The order of the low levels of Li₂He⁶⁺ (isosceles triangle with apex angle 120°, R = 1.5 bohr)

Two electrons move in the continuum around fixed nuclei: Li(1) and Li(2) are each a distance R from He, at an angle of 120°, where R = 1.5. In atomic units Ĥ = h₁ + h₂ + 1/r₁₂, with h = −∇²/2 − 3/r_Li(1) − 2/r_He − 3/r_Li(2). Energies omit the nuclear repulsion, 2·6/1.5 + 9/2.598 ≈ 11.464. The point group is C2v, with Li(1) at (0, 1.30, −0.19), He at (0, 0, 0.56) and Li(2) at (0, −1.30, −0.19). Levels are numbered 1¹A₁, 2¹A₁, … in each sector. How much of their order can be proved?

Bounds are rounded outwards (lower ones down, upper ones up). Gaps come from the printed numbers.

The states of h below −2.01 are counted by the eigenvalues above 1 of its Birman–Schwinger kernel. Expanding that in 1518 Sturmians, with a bound on the rest, shows that eigenvalue number 18 is at most 0.968, so there are only 17: 8×a₁ + 4×b₂ + 4×b₁ + a₂. Gaussian orbitals |i⟩ approximate those, and 3×b₂ + 4×a₁ + a₂ + 2×b₁ more allow for correlation. Bounds on their residuals prove h ≥ Σ eᵢ|i⟩⟨i| − 2.01(1 − P), where P projects on all 27. These are the main ones used below, with their radius about the centre of charge, their mean inverse distance from each kind of centre (which shows where they sit) and their e:

orbital | √⟨r²⟩ | ⟨1/r_Li(1)⟩ | ⟨1/r_He⟩ | e
1a₁ | 1.30 | 1.54 | 0.86 | −7.148
1b₂ | 1.38 | 1.70 | 0.69 | −7.004
2a₁ | 1.02 | 0.89 | 2.03 | −5.657
3a₁ | 1.41 | 0.70 | 0.79 | −3.806
1b₁ | 1.5 | 0.64 | 0.80 | −3.754
2b₂ | 1.6 | 0.73 | 0.84 | −3.339

Without repulsion a configuration has its bare energy, the sum of its e. A state with an electron outside P is only known to lie above −7.148 − 2.01 = −9.158, a ceiling on every bound from these orbitals. Bazley's projection restores part of the repulsion: by Cauchy–Schwarz, 1/r₁₂ is at least the operator that is (Q r₁₂ Q)⁻¹ on a set Q of configurations and 0 elsewhere, so that replacement lowers every level. Here Q holds all 729 products, and the true Ĥ in the same space gives upper bounds (11 s). Each gap is relative to the level's distance below the one-electron ion at −7.144.

level | leading configuration (uncertified) | its bare energy | lower | upper | gap
1¹A₁ | (1a₁)² 63% | −7.148 − 7.148 = −14.296 | −13.747 | −13.734 | 0.20%
1³B₂ | 1a₁ 1b₂ over 99% | −7.148 − 7.004 = −14.152 | −13.727 | −13.716 | 0.17%
1¹B₂ | 1a₁ 1b₂ 82% | −7.148 − 7.004 = −14.152 | −12.773 | −12.664 | 2.0%
2¹A₁ | (1b₂)² 49% | −7.004 − 7.004 = −14.008 | −12.744 | −12.637 | 1.9%
1³A₁ | 1a₁ 2a₁ over 99% | −7.148 − 5.657 = −12.805 | −12.150 | −12.131 | 0.38%
2³B₂ | 1b₂ 2a₁ 99% | −7.004 − 5.657 = −12.661 | −12.024 | −12.005 | 0.39%
3¹A₁ | 1a₁ 2a₁ 78% | −7.148 − 5.657 = −12.805 | −11.848 | −11.721 | 2.8%
2¹B₂ | 1b₂ 2a₁ 81% | −7.004 − 5.657 = −12.661 | −11.777 | −11.659 | 2.6%
2³A₁ | 1a₁ 3a₁ 96% | −7.148 − 3.806 = −10.954 | −10.358 | −10.340 | 0.56%
1³B₁ | 1a₁ 1b₁ 95% | −7.148 − 3.754 = −10.902 | −10.337 | −10.323 | 0.44%
4¹A₁ | 1a₁ 3a₁ 88% | −7.148 − 3.806 = −10.954 | −10.307 | −10.271 | 1.2%
1¹B₁ | 1a₁ 1b₁ 93% | −7.148 − 3.754 = −10.902 | −10.296 | −10.275 | 0.67%
5¹A₁ | (2a₁)² 87% | −5.657 − 5.657 = −11.314 | −10.225 | −10.118 | 3.6%
3³B₂ | 1b₂ 3a₁ 92% | −7.004 − 3.806 = −10.810 | −10.223 | −10.207 | 0.52%
1³A₂ | 1b₂ 1b₁ 92% | −7.004 − 3.754 = −10.758 | −10.207 | −10.194 | 0.43%
1¹A₂ | 1b₂ 1b₁ 88% | −7.004 − 3.754 = −10.758 | −10.205 | −10.191 | 0.46%
3¹B₂ | 1b₂ 3a₁ 88% | −7.004 − 3.806 = −10.810 | −10.199 | −10.172 | 0.89%
4³B₂ | 1a₁ 2b₂ 90% | −7.148 − 3.339 = −10.487 | −9.898 | −9.869 | 1.1%
4¹B₂ | 1a₁ 2b₂ 84% | −7.148 − 3.339 = −10.487 | −9.844 | −9.789 | 2.1%
3³A₁ | 1b₂ 2b₂ 62% | −7.004 − 3.339 = −10.343 | −9.793 | −9.768 | 0.95%

The same calculation puts every other level at −9.759 or above, so exactly 11·1 + 9·3 = 38 states lie lower, counting each level's spin and spatial degeneracy. The proved order is 1¹A₁ < 1³B₂ < {1¹B₂, 2¹A₁} < 1³A₁ < 2³B₂ < {3¹A₁, 2¹B₂} < 2³A₁ < 1³B₁ < {4¹A₁, 1¹B₁} < {5¹A₁, 3³B₂, 1³A₂, 1¹A₂, 3¹B₂} < 4³B₂ < {4¹B₂, 3³A₁}, with chains of overlapping enclosures in braces. Within braces, 3³B₂ lies below 1¹A₂ and 3¹B₂. Repulsion puts 1¹B₁ below 5¹A₁, although 1a₁ 1b₁ starts 0.412 above (2a₁)².

Separate Temple–Lehmann bounds with correlated Gaussians narrow 1¹A₁ to [−13.7352409, −13.7351936], 1³B₂ to [−13.7167927, −13.7167740] and 1¹B₂ to [−12.672851, −12.672729].

Where one configuration makes up at least half of both a triplet and a singlet of the same symmetry, the best of these enclosures test Hund's rule. The means are those of the pure configuration in each spin:

configuration | levels | ⟨r₁₂⟩ | ⟨1/r₁₂⟩ | singlet − triplet | lower level
1a₁ 1b₂ | 1³B₂, 1¹B₂ | 2.46, 0.807 | 0.433, 1.74 | [1.0439230, 1.0440637] | triplet
1a₁ 2a₁ | 1³A₁, 3¹A₁ | 1.64, 1.46 | 0.678, 1.01 | [0.283, 0.429] | triplet
1b₂ 2a₁ | 2³B₂, 2¹B₂ | 1.76, 1.51 | 0.655, 0.898 | [0.228, 0.365] | triplet
1a₁ 3a₁ | 2³A₁, 4¹A₁ | 1.81, 1.71 | 0.648, 0.762 | [0.033, 0.087] | triplet
1a₁ 1b₁ | 1³B₁, 1¹B₁ | 1.90, 1.79 | 0.618, 0.707 | [0.027, 0.062] | triplet
1b₂ 3a₁ | 3³B₂, 3¹B₂ | 1.84, 1.78 | 0.648, 0.721 | [0.008, 0.051] | triplet
1b₂ 1b₁ | 1³A₂, 1¹A₂ | 1.91, 1.89 | 0.614, 0.663 | [−0.011, 0.016] | undecided
1a₁ 2b₂ | 4³B₂, 4¹B₂ | 1.94, 1.90 | 0.641, 0.762 | [0.025, 0.109] | triplet